A waveguide of width 4 with three bulges

x | 0 | 4 | 6 | 7 | 13 | 15 | 21 | 23
ceiling | 4 | 6 | 4 | 4 | 4 | 1 | 3 | −1
floor | 0 | −1 | 0 | −2 | −2 | −3 | −4 | −5

Two hard walls run straight between these heights, and level beyond them. Bound the eigenvalues λₙ of −∇² below the continuum.

Bounds are rounded outwards (lower ones down, upper ones up), and all levels with the potential V are rounded down. Gaps and percentages come from the printed numbers.

The continuum's edge is π²/16 = 0.6168503. A cross-section of width w costs at least V = π²/w², so the lowest level of −f″ + Vf is a lower bound. Trial states f(x) times the local transverse ground state instead see W = V + (π²(a² + ab + b²)/3 + (a − b)²/4)/w², where a and b are the floor's and ceiling's slopes. So every level of −f″ + Wf is an upper bound (Born–Huang).

x | w | a, b | Ww²
0 to 4 | 4 to 7 | −1/4, 1/2 | 17π²/16 + 9/64 = 10.63
4 to 6 | 7 to 4 | 1/2, −1 | 5π²/4 + 9/16 = 12.90
6 to 7 | 4 to 6 | −2, 0 | 7π²/3 + 1 = 24.03
7 to 13 | 6 | 0, 0 | π² = 9.870
13 to 15 | 6 to 4 | −1/2, −3/2 | 25π²/12 + 1/4 = 20.81
15 to 21 | 4 to 7 | −1/6, 1/3 | 37π²/36 + 1/16 = 10.21
21 to 23 | 7 to 4 | −1/2, −2 | 11π²/4 + 9/16 = 27.70

At the energy edge − κ², the solution that decays on the left starts with f′/f = κ. By Sturm, a level lies lower exactly if f has a node or ends with f′/f < −κ. In unit steps, integrate with each step's least V at κ = 0.57, and with its largest W at κ = 0.44. The integration carries unrounded values.

to x | w there | least V | f′/f | largest W | f′/f
1 | 19/4 | 0.437 | 0.459 | 0.664 | 0.471
2 | 11/2 | 0.326 | 0.339 | 0.471 | 0.354
3 | 25/4 | 0.253 | 0.223 | 0.351 | 0.206
4 | 7 | 0.201 | 0.105 | 0.272 | 0.038
5 | 11/2 | 0.201 | 0.011 | 0.426 | 0.040
6 | 4 | 0.326 | 0.044 | 0.806 | 0.367
7 | 6 | 0.274 | 0.025 | 1.502 | 0.921
8 | 6 | 0.274 | 0.007 | 0.274 | 0.388
9 | 6 | 0.274 | −0.011 | 0.274 | 0.164
10 | 6 | 0.274 | −0.029 | 0.274 | 0.006
11 | 6 | 0.274 | −0.048 | 0.274 | −0.150
12 | 6 | 0.274 | −0.070 | 0.274 | −0.365
13 | 6 | 0.274 | −0.094 | 0.274 | −0.846
14 | 5 | 0.274 | −0.124 | 0.832 | −1.920
15 | 4 | 0.395 | −0.027 | 1.301 | node
16 | 9/2 | 0.487 | 0.160 | 0.638 | –
17 | 5 | 0.395 | 0.225 | 0.504 | –
18 | 11/2 | 0.326 | 0.212 | 0.408 | –
19 | 6 | 0.274 | 0.160 | 0.337 | –
20 | 13/2 | 0.234 | 0.086 | 0.284 | –
21 | 7 | 0.201 | −0.007 | 0.242 | –
22 | 11/2 | 0.201 | −0.101 | 0.916 | –
23 | 4 | 0.326 | −0.074 | 1.731 | –

The first ends above −0.57 with no node, so no level is below 0.2919. The second has a node, so λ₁ ≤ 0.4233. These and finer steps give these levels, where with V only the first is a bound:

step | levels with V | with W
1 | 0.2977, 0.3382, 0.3942, 0.5266, 0.616068 | 0.4155, 0.5068, 0.5395
1/4 | 0.3228, 0.3647, 0.4160, 0.5575 | 0.3964, 0.4687, 0.4898
1/32 | 0.3300, 0.3735, 0.4243, 0.5673 | 0.3908, 0.4585, 0.4780

Cutting off a lead 1.5 widths down with a Robin wall of coefficient κ leaves a tail that costs at least its threshold minus κ². So λₙ is at least the smaller of that and the cut region's n-th level, which finite elements bound by Lehmann–Goerisch. The same functions, with tails that decay at the rate κ, give upper bounds. Binding is the edge minus the upper bound.

n | κ | lower | upper | binding/edge | gap/binding
1 | 0.4963 | 0.370426 | 0.370433 | 39.9% | 0.0028%
2 | 0.429 | 0.432688 | 0.432690 | 29.9% | 0.0011%
3 | 0.3997 | 0.457037 | 0.457039 | 25.9% | 0.0013%

Neumann cuts at x = 0 and 23 leave level 4 at or above 0.6440, so exactly three levels lie below the edge. Of the binding energies of the first three, in steps of 1/32, V gives 116%, 132% and 120%, and W gives 92%, 86% and 87%. The stepped V also has one spurious level.